Barta's bound for the Heisenberg model on a 19-site fragment of the honeycomb lattice

For 19 spins 1/2, H = Σ Sᵢ·Sⱼ over 22 bonds: 1–2, 1–4, 2–5, 3–4, 3–8, 4–9, 5–6, 5–10, 6–11, 7–12, 8–13, 9–10, 9–14, 10–15, 11–12, 11–16, 12–17, 13–14, 14–18, 15–16, 15–19, 18–19. Bound the lowest energy E with total Sᶻ = 1/2, and the step from E to the lowest energy with Sᶻ = 3/2.

Bounds are rounded outwards (lower ones down, upper ones up) unless marked “about”. Errors and the step's range come from the printed bounds.

Rotating the sublattice {2,4,6,8,10,12,14,16,19} by π about z (Marshall) makes every exchange element −1/2, so E ≥ min Hψ/ψ for any ψ > 0 on the 92,378 configurations with 9 spins down. By Lieb–Mattis the ground state has spin (10 − 9)/2 = 1/2, so E is its energy. If a counts antiparallel bonds, ψ = 1 has Hψ/ψ = 5.5 − a. As a is at most 22 and averages 22×2×9×10/(19×18) = 220/19, −16.5 ≤ E ≤ −6.078.

Take ψ = tᵃ with t = 1.32. Exchanging an antiparallel bond's spins adds −½t^(the change in a) to the diagonal energy. The worst configuration at each a:
a | configurations | down spins of the worst | Hψ/ψ
22 | 1 | {2,4,6,8,10,12,14,16,19} | −5.5 − ½(6t⁻² + 10t⁻³ + 6t⁻⁴) ≥ −10.384
21 | 3 | {1,3,5,9,11,12,13,15,18} | −5 − ½(2 + 2t⁻¹ + 4t⁻² + 8t⁻³ + 5t⁻⁴) ≥ −10.469
20 | 14 | {2,4,6,8,10,12,14,16,18} | −4.5 − ½(t² + 2t⁻¹ + 7t⁻² + 6t⁻³ + 4t⁻⁴) ≥ −10.101
19 | 79 | {2,3,5,9,11,12,13,15,18} | −4 − ½(t² + 2 + 4t⁻¹ + 5t⁻² + 4t⁻³ + 3t⁻⁴) ≥ −10.185
18 | 291 | {2,4,6,8,9,12,14,16,19} | −3.5 − ½(t⁴ + 8t⁻¹ + 6t⁻² + 2t⁻³ + t⁻⁴) ≥ −10.370
17 | 894 | {1,3,5,10,11,12,13,15,18} | −3 − ½(t⁴ + 2 + 10t⁻¹ + 4t⁻²) ≥ −10.454
16 | 2532 | {1,2,3,10,11,12,13,15,18} | −2.5 − ½(t² + 3t + 3 + 6t⁻¹ + 3t⁻²) ≥ −9.985
15 | 5470 | {2,4,6,8,9,11,12,14,19} | −2 − ½(t⁴ + t³ + 2t + 2 + 5t⁻¹ + 4t⁻²) ≥ −10.030
14 | 9333 | {1,2,8,9,11,12,14,16,19} | −1.5 − ½(2t³ + t² + 2t + 4 + 3t⁻¹ + 2t⁻²) ≥ −9.702
13 | 13,384 | {2,4,8,9,11,12,14,16,18} | −1 − ½(t⁴ + 2t³ + t² + 2t + 2 + 2t⁻¹ + 3t⁻²) ≥ −9.628
12 | 15,456 | {2,5,8…12,14,18} | −0.5 − ½(2t⁴ + 2t² + 3t + 3 + t⁻¹ + t⁻²) ≥ −9.425
11 | 15,100 | {2,3,4,9,11,12,14,16,18} | −½(t⁴ + 3t³ + 2t² + 2t + 2 + t⁻²) ≥ −9.318
10 | 12,709 | {2,3,5,7,8,10,15,16,18} | 0.5 − ½(t⁴ + 3t³ + 3t² + 2t + t⁻²) ≥ −8.689
9 | 8968 | {1,4,6,7,9,11,13,14,16} | 1 − ½(t⁴ + 4t³ + 3t² + 1) ≥ −8.232
8 | 5016 | {1,3,4,6,9,11,14,16,18} | 1.5 − ½(2t⁴ + 3t³ + 3t²) ≥ −7.600
7 | 2142 | {2,5,7,9,10,12,13,14,17} | 2 − ½(3t⁴ + 2t³ + 2t²) ≥ −6.597
6 | 740 | {3,4,6,8,9,11,13,14,16} | 2.5 − ½(2t⁴ + 4t³) ≥ −5.136
5 | 207 | {1,2,4,5,7,9,10,12,17} | 3 − ½(3t⁴ + 2t³) ≥ −3.854
4 | 34 | {1,2,3,4,7,8,12,13,17} | 3.5 − ½(2t⁴ + 2t³) ≥ −1.836
3 | 5 | {1,2,5,6,7,11,12,16,17} | 4 − ½(t⁴ + 2t³) ≥ 0.182
So E ≥ −10.469.

For comparison, H is the sum of the stars of 2 and 3 bonds around {2,4,6,8,10,12,14,16,19}, with the minima −(2 + 2)/4 and −(3 + 2)/4, so E ≥ −5×1 − 4×1.25 = −10.

The eigenvector certifies −8.91901 ≤ E ≤ −8.91900. Barta's and Rayleigh's bounds, each optimized, with parameters counted after symmetry and errors relative to that upper end:
  tᵃ (1 parameter, 0.3 s): −10.454 (17%) and −8.465 (5.1%)
  a factor per bond and site (23 parameters, 0.7 s): −9.685 (8.6%) and −8.601 (3.6%)
  + pairs at distance 2 (42 parameters, 2 s): −9.573 (7.3%) and −8.761 (1.8%)
  + all pairs (87 parameters, 18 s): −9.276 (4.0%) and −8.870 (0.55%)
Rayleigh's best t is about 1.569, and at its unrounded value Barta's bound is about −14.0.

With 8 spins down, such functions give [−8.979, −8.53]. So by them alone the step lies between −8.979 + 8.87 = −0.109 and −8.53 + 9.276 = 0.746, which doesn't even show its sign. That sector's eigenvector certifies [−8.55879, −8.55878], and the two eigenvectors narrow the difference to [0.36021, 0.36023].